Building a superpotential for a sum of two powers in two dimensions, one function at a time

In the continuum in two dimensions, H = −∇² + V(r) (ħ = 1, mass ½), with V(r) = r − 1/√r. Bound the lowest level E with m = 0 and with |m| = 2 by factorizing H. Errors are relative to the kinetic energy.

Bounds are rounded outwards (lower ones down, upper ones up). Errors come from the printed numbers, unless stated otherwise.

For m = 0 and any φ(r), let A = d/dr − 1/(2r) + φ. On reduced radial functions H = A†A + L, where L = V + φ′ + φ/r − φ², so E ≥ inf L (Barta), as A†A ≥ 0. If the solution of Au = 0 has a finite norm and energy, it gives the upper bound ⟨L⟩. Maximizing inf L is a convex problem. Of 33 candidate terms, each step adds the one that does best and can be rounded and proved in interval arithmetic, with near ties going to the shorter formula. A few of the others, picked by rank, are compared with it, using unrounded and uncertified optima. The tables give each step's bounds, L at a few radii, and the time to round and prove the lower bound. Errors are measured from the middle of the node count's interval.

1. Alone, √r leaves an error of 8.2%. Using √(0.2 + r) instead would make it 2.5 times as large, and using a constant instead would make it 9.5 times as large. With φ = 0.9√r, L = 0.35/√r + 0.19r ≥ 0.539, tightest at r ≈ 0.95. Here u = √r exp(−0.6r^(3/2)).
2. Adding r e^(−0.2r) removes 93% of the error. That gain would be 92% as large with r/(25 + r²), under 1% with a constant and under 1% with 1/√r. With φ = 0.697√r + 0.2273r e^(−0.2r), L = 0.0455/√r + 0.514191r + 0.4546e^(−0.2r) − 0.04546r e^(−0.2r) − 0.3168562r^(3/2) e^(−0.2r) − 0.05166529r²e^(−0.4r) ≥ 0.5992, tightest at r ≈ 0.34 and 1.4. Here u = √r exp(−697r^(3/2)/1500 + 5.6825e^(−0.2r) + 1.1365r e^(−0.2r)).
3. Adding r/(0.25 + r²) removes 25% of the error. That gain would be 74% as large with r e^(−4r²), under 1% with 1/(5 + r) and under 1% with 1/r^(1/4). With φ = 0.674√r + 0.249r e^(−0.2r) + 0.0054r/(0.25 + r²), L = 0.011/√r + 0.545724r + 0.498e^(−0.2r) − 0.0498r e^(−0.2r) − 0.335652r^(3/2) e^(−0.2r) − 0.062001r²e^(−0.4r) + 0.0108/(0.25 + r²) − 0.0072792r^(3/2)/(0.25 + r²) − 0.0026892r²e^(−0.2r)/(0.25 + r²) − 0.01082916r²/(0.25 + r²)² ≥ 0.6004, tightest at r ≈ 0.12, 0.42 and 1.3.

A validated node count gives 0.6039461 < E < 0.6039462, with a kinetic energy near 0.793.
step | lower | error | upper | error | L(0.07) | L(0.42) | L(0.9) | L(1.6) | L(3) | time
1 | 0.539 | 8.2% | 0.60493 | 0.12% | 1.336 | 0.620 | 0.540 | 0.581 | 0.772 | 9 ms
2 | 0.5992 | 0.60% | 0.604013 | 0.0084% | 0.6471 | 0.5996 | 0.6011 | 0.6006 | 0.6999 | 60 ms
3 | 0.6004 | 0.45% | 0.604023 | 0.0097% | 0.6020 | 0.6007 | 0.6017 | 0.6020 | 0.7041 | 0.1 s

Refitting without one term multiplies the final unrounded error by ∞ (√r), 5.8 (r e^(−0.2r)) and 1.4 (r/(0.25 + r²)). At step 3 the dual optimum (uncertified), the lowest-energy distribution that these terms can't rule out, puts probabilities 0.059, 0.284 and 0.657 at r ≈ 0.115, 0.443 and 1.31. Its ⟨r⟩ ≈ 0.993 and ⟨V⟩ ≈ −0.181 compare with the true 0.994 and −0.189.

For |m| = 2, L = V + φ′ + 5φ/r − φ².

1. Alone, √r leaves an error of 6.6%. Using √(0.5 + r) instead would make it 1.5 times as large, and using a constant instead would make it 3.8 times as large. With φ = 0.75√r, L = 3.125/√r + 0.4375r ≥ 3.066, tightest at r ≈ 2.3. Here u = r^(5/2) exp(−0.5r^(3/2)).
2. Adding r/(100 + r²) removes 95% of the error. That gain would be 99.5% as large with r e^(−0.01r²). With φ = 0.4√r + 23.62r/(100 + r²), L = 1.2/√r + 0.84r + 141.72/(100 + r²) − 18.896r^(3/2)/(100 + r²) − 605.1444r²/(100 + r²)² ≥ 3.1531, tightest at r ≈ 1.8 and 3.3. Here u = r^(5/2) (100 + r²)^(−11.81) exp(−4r^(3/2)/15).
3. Adding r e^(−0.25r²) removes 74% of the error. That gain would be 88% as large with r/√(0.25 + r²). With φ = 0.28√r + 30.65r/(100 + r²) + 0.0424r e^(−0.25r²), L = 0.54/√r + 0.9216r + 183.9/(100 + r²) − 17.164r^(3/2)/(100 + r²) − 1000.7225r²/(100 + r²)² + 0.2544e^(−0.25r²) − 0.023744r^(3/2) e^(−0.25r²) − 0.0212r²e^(−0.25r²) − 2.59912r²e^(−0.25r²)/(100 + r²) − 0.00179776r²e^(−0.5r²) ≥ 3.1563, tightest at r ≈ 1.0 and 2.1.

A validated node count gives 3.15743168 < E < 3.15743169, with a kinetic energy near 1.39.
step | lower | error | upper | error | L(0.8) | L(1.6) | L(2.4) | L(3.2) | L(5) | time
1 | 3.066 | 6.6% | 3.1624 | 0.36% | 3.844 | 3.171 | 3.067 | 3.147 | 3.585 | 10 ms
2 | 3.1531 | 0.31% | 3.157475 | 0.0031% | 3.2492 | 3.1543 | 3.1547 | 3.1533 | 3.2121 | 40 ms
3 | 3.1563 | 0.081% | 3.1574368 | 0.00037% | 3.1589 | 3.1570 | 3.1568 | 3.1583 | 3.1823 | 0.1 s

At step 3 the dual optimum (uncertified), the lowest-energy distribution that these terms can't rule out, puts probabilities 0.049, 0.717 and 0.234 at r ≈ 1.04, 2.05 and 3.92. Its ⟨r⟩ ≈ 2.44 and ⟨V⟩ ≈ 1.77 compare with the true 2.44 and 1.77.

These factorizations alone put the excitation energy between 2.5522 and 2.5571.